Bounds on the charge dispersion of a superconducting island with Josephson energy −6 cos φ + 1.6 cos 3φ − 0.2 cos 4φ

A superconducting island has H = 4(n − g)² + V in units of its charging energy e²/2C, with V = −6 cos φ + 1.6 cos 3φ − 0.2 cos 4φ. The phase φ has period 2π, and n = −i d/dφ counts Cooper pairs, with no cut-off. The offset charge is g. V has local minima of −5.21 at φ ≈ ±0.701; a local minimum of 4.20 at φ = π; a local maximum of −4.60 at φ = 0; local maxima of 5.59 at φ ≈ ±2.41. Bound the charge dispersion, Δ, which is the ground energy at g = ½ minus that at g = 0.

Bounds, including derived ones, are rounded outwards (lower ones down, upper ones up). The relative width of Δ's interval comes from the printed numbers.

Gauging g away makes ψ periodic at g = 0 and antiperiodic at g = ½. Let E₀ be the lowest periodic level, and E₊ and E₋ the lowest even and odd antiperiodic ones, so that Δ = min(E₊, E₋) − E₀. In z = cos φ, V = −1.6z⁴ + 6.4z³ + 1.6z² − 10.8z − 0.2. Each of these states has the sign of a known function G, so μₜ = ∫zᵗ Gψ dφ are moments of a positive measure (Handy and Bessis). Write (H − E)Gh = GR, with primes for d/dz. Then ∫GRψ = 0 for h = zᵗ is their recursion, and their Hankel minors are nonnegative.
For E₀, with G = 1 and μ₀ = 1:
  R = (4z² − 4)h″ + 4zh′ + (−1.6z⁴ + 6.4z³ + 1.6z² − 10.8z − 0.2 − E)h
  −1.6μₜ₊₄ + 6.4μₜ₊₃ + 1.6μₜ₊₂ − 10.8μₜ₊₁ + [0.2(20t² − 1) − E]μₜ − 4t(t − 1)μₜ₋₂ = 0
  μ₄ = −0.125 − 0.625E − 6.75μ₁ + μ₂ + 4μ₃
  μ₅ = −0.5 − 2.5E − 24.625μ₁ − 0.625Eμ₁ − 2.75μ₂ + 17μ₃
  μ₆ = −7.125 − 10.625E − 105.25μ₁ − 2.5Eμ₁ − 0.125μ₂ − 0.625Eμ₂ + 65.25μ₃
  μ₂μ₄ − μ₃² = −0.125μ₂ − 0.625Eμ₂ − 6.75μ₁μ₂ + μ₂² + 4μ₂μ₃ − μ₃² ≥ 0
For E₊, with G = cos(φ/2) and μ₀ = 1:
  R = (4z² − 4)h″ + (8z − 4)h′ + (−1.6z⁴ + 6.4z³ + 1.6z² − 10.8z + 0.8 − E)h
  −1.6μₜ₊₄ + 6.4μₜ₊₃ + 1.6μₜ₊₂ − 10.8μₜ₊₁ + [0.8(5t² + 5t + 1) − E]μₜ − 4tμₜ₋₁ − 4t(t − 1)μₜ₋₂ = 0
  μ₄ = 0.5 − 0.625E − 6.75μ₁ + μ₂ + 4μ₃
  μ₅ = −0.5 − 2.5E − 21.5μ₁ − 0.625Eμ₁ − 2.75μ₂ + 17μ₃
  μ₆ = −6.5 − 10.625E − 97.75μ₁ − 2.5Eμ₁ + 5.5μ₂ − 0.625Eμ₂ + 65.25μ₃
  μ₂μ₄ − μ₃² = 0.5μ₂ − 0.625Eμ₂ − 6.75μ₁μ₂ + μ₂² + 4μ₂μ₃ − μ₃² ≥ 0
For E₋, with G = sin(φ/2) and μ₀ = 1:
  R = (4z² − 4)h″ + (8z + 4)h′ + (−1.6z⁴ + 6.4z³ + 1.6z² − 10.8z + 0.8 − E)h
  −1.6μₜ₊₄ + 6.4μₜ₊₃ + 1.6μₜ₊₂ − 10.8μₜ₊₁ + [0.8(5t² + 5t + 1) − E]μₜ + 4tμₜ₋₁ − 4t(t − 1)μₜ₋₂ = 0
  μ₄ = 0.5 − 0.625E − 6.75μ₁ + μ₂ + 4μ₃
  μ₅ = 4.5 − 2.5E − 21.5μ₁ − 0.625Eμ₁ − 2.75μ₂ + 17μ₃
  μ₆ = 13.5 − 10.625E − 87.75μ₁ − 2.5Eμ₁ + 5.5μ₂ − 0.625Eμ₂ + 65.25μ₃
  μ₂μ₄ − μ₃² = 0.5μ₂ − 0.625Eμ₂ − 6.75μ₁μ₂ + μ₂² + 4μ₂μ₃ − μ₃² ≥ 0

An h with R > 0 contradicts this, and so excludes E. For G = 1 and E = −2.784,
  h = z⁶ − 0.4z⁵ − 10z⁴ − 14z³ + 32.58z² + 115.2z + 101.05
  h′ = 6z⁵ − 2z⁴ − 40z³ − 42z² + 65.16z + 115.2
  h″ = 30z⁴ − 8z³ − 120z² − 84z + 65.16
  R = −1.6z¹⁰ + 7.04z⁹ + 15.04z⁸ − 53.04z⁷ − 6.824z⁶ + 68.7584z⁵ − 6.912z⁴ − 29z³ + 2.98672z² + 3.1368z + 0.4732
R is positive for −1 < z < 1, with minimum 0.017 at z ≈ 0.696. As h > 0 too, the local energy E + R/h exceeds E, and E₀ > −2.784 (Barta).
For G = 1 and E = −2.778,
  h = −z⁶ + 0.4z⁵ + 10z⁴ + 13.8z³ − 32.4z² − 114.7z − 100.3
  h′ = −6z⁵ + 2z⁴ + 40z³ + 41.4z² − 64.8z − 114.7
  h″ = −30z⁴ + 8z³ + 120z² + 82.8z − 64.8
  R = 1.6z¹⁰ − 7.04z⁹ − 15.04z⁸ + 53.36z⁷ + 5.262z⁶ − 68.7288z⁵ + 11.3z⁴ + 24.8564z³ − 3.6472z² − 2.4566z + 0.6266
R is positive for −1 < z < 1, with minimum 0.0095 at z ≈ 0.953. Here h < 0, so the local energy E + R/h is below E, and E₀ < −2.778.
For G = cos(φ/2) and E = −2.73,
  h = z⁶ + z⁵ − 8.4z⁴ − 26z³ + 16.2z² + 135.7z + 190.56
  h′ = 6z⁵ + 5z⁴ − 33.6z³ − 78z² + 32.4z + 135.7
  h″ = 30z⁴ + 20z³ − 100.8z² − 156z + 32.4
  R = −1.6z¹⁰ + 4.8z⁹ + 21.44z⁸ − 21.36z⁷ − 45.03z⁶ + 35.21z⁵ + 28.652z⁴ − 23.636z³ + 0.522z² + 0.973z + 0.2768
R is positive for −1 < z < 1, with minimum 0.050 at z ≈ 0.516. Also h > 0, so E₊ > −2.73.
For G = cos(φ/2) and E = −2.7265,
  h = −z⁶ − z⁵ + 8.4z⁴ + 25z³ − 15.6z² − 132.2z − 185.14
  h′ = −6z⁵ − 5z⁴ + 33.6z³ + 75z² − 31.2z − 132.2
  h″ = −30z⁴ − 20z³ + 100.8z² + 150z − 31.2
  R = 1.6z¹⁰ − 4.8z⁹ − 21.44z⁸ + 22.96z⁷ + 37.6735z⁶ − 38.5665z⁵ − 3.1934z⁴ + 5.8265z³ − 1.0774z² + 0.5087z + 0.70379
R is positive for −1 < z < 1, with minimum 0.076 at z ≈ 0.819. Here h < 0, so the local energy E + R/h is below E, and E₊ < −2.7265.
Together these prove 0.048 < E₊ − E₀ < 0.0575. The table has the best bounds found as more moments are used, each with an exactly checked h. Diagonalization guides the search for E.

moments up to | E₀ | E₊ | E₋ | Δ | seconds
z⁴ | [−5.3, 5.7] | [−4.3, 6.7] | [−4.3, 6.7] | ≤ 12 | 0.06
z⁶ | [−3.9, −1.7] | [−3.7, −2.0] | [1.7, 3.8] | ≤ 1.9 | 0.07
z⁸ | [−2.804, −2.758] | [−2.756, −2.697] | [2.192, 2.291] | [0.002, 0.107] | 0.08
z¹⁰ | [−2.7834, −2.7788] | [−2.72874, −2.72808] | [2.2373, 2.2444] | [0.05006, 0.05532] | 0.1
z¹² | [−2.78124, −2.78100] | [−2.728439, −2.728395] | [2.24104, 2.24135] | [0.052561, 0.052845] | 0.1
z¹⁶ | [−2.78112249, −2.78112240] | [−2.72841382, −2.72841378] | [2.24118119, 2.24118128] | [0.05270858, 0.05270871] | 0.2

The last interval for Δ has a width of 2.5×10⁻⁶ times its midpoint. At g = ½ the ground state is even about φ = 0 in this gauge, and the first excitation energy lies in [4.96959497, 4.96959510].

The same method gives Δ as the capacitance is scaled, with V and the unit of energy kept.

factor | Δ
0.5 | [0.413612, 0.413681]
1 | [0.05270858, 0.05270871]
2 | [0.00312269, 0.00312300]
3 | [0.00038296, 0.00038338]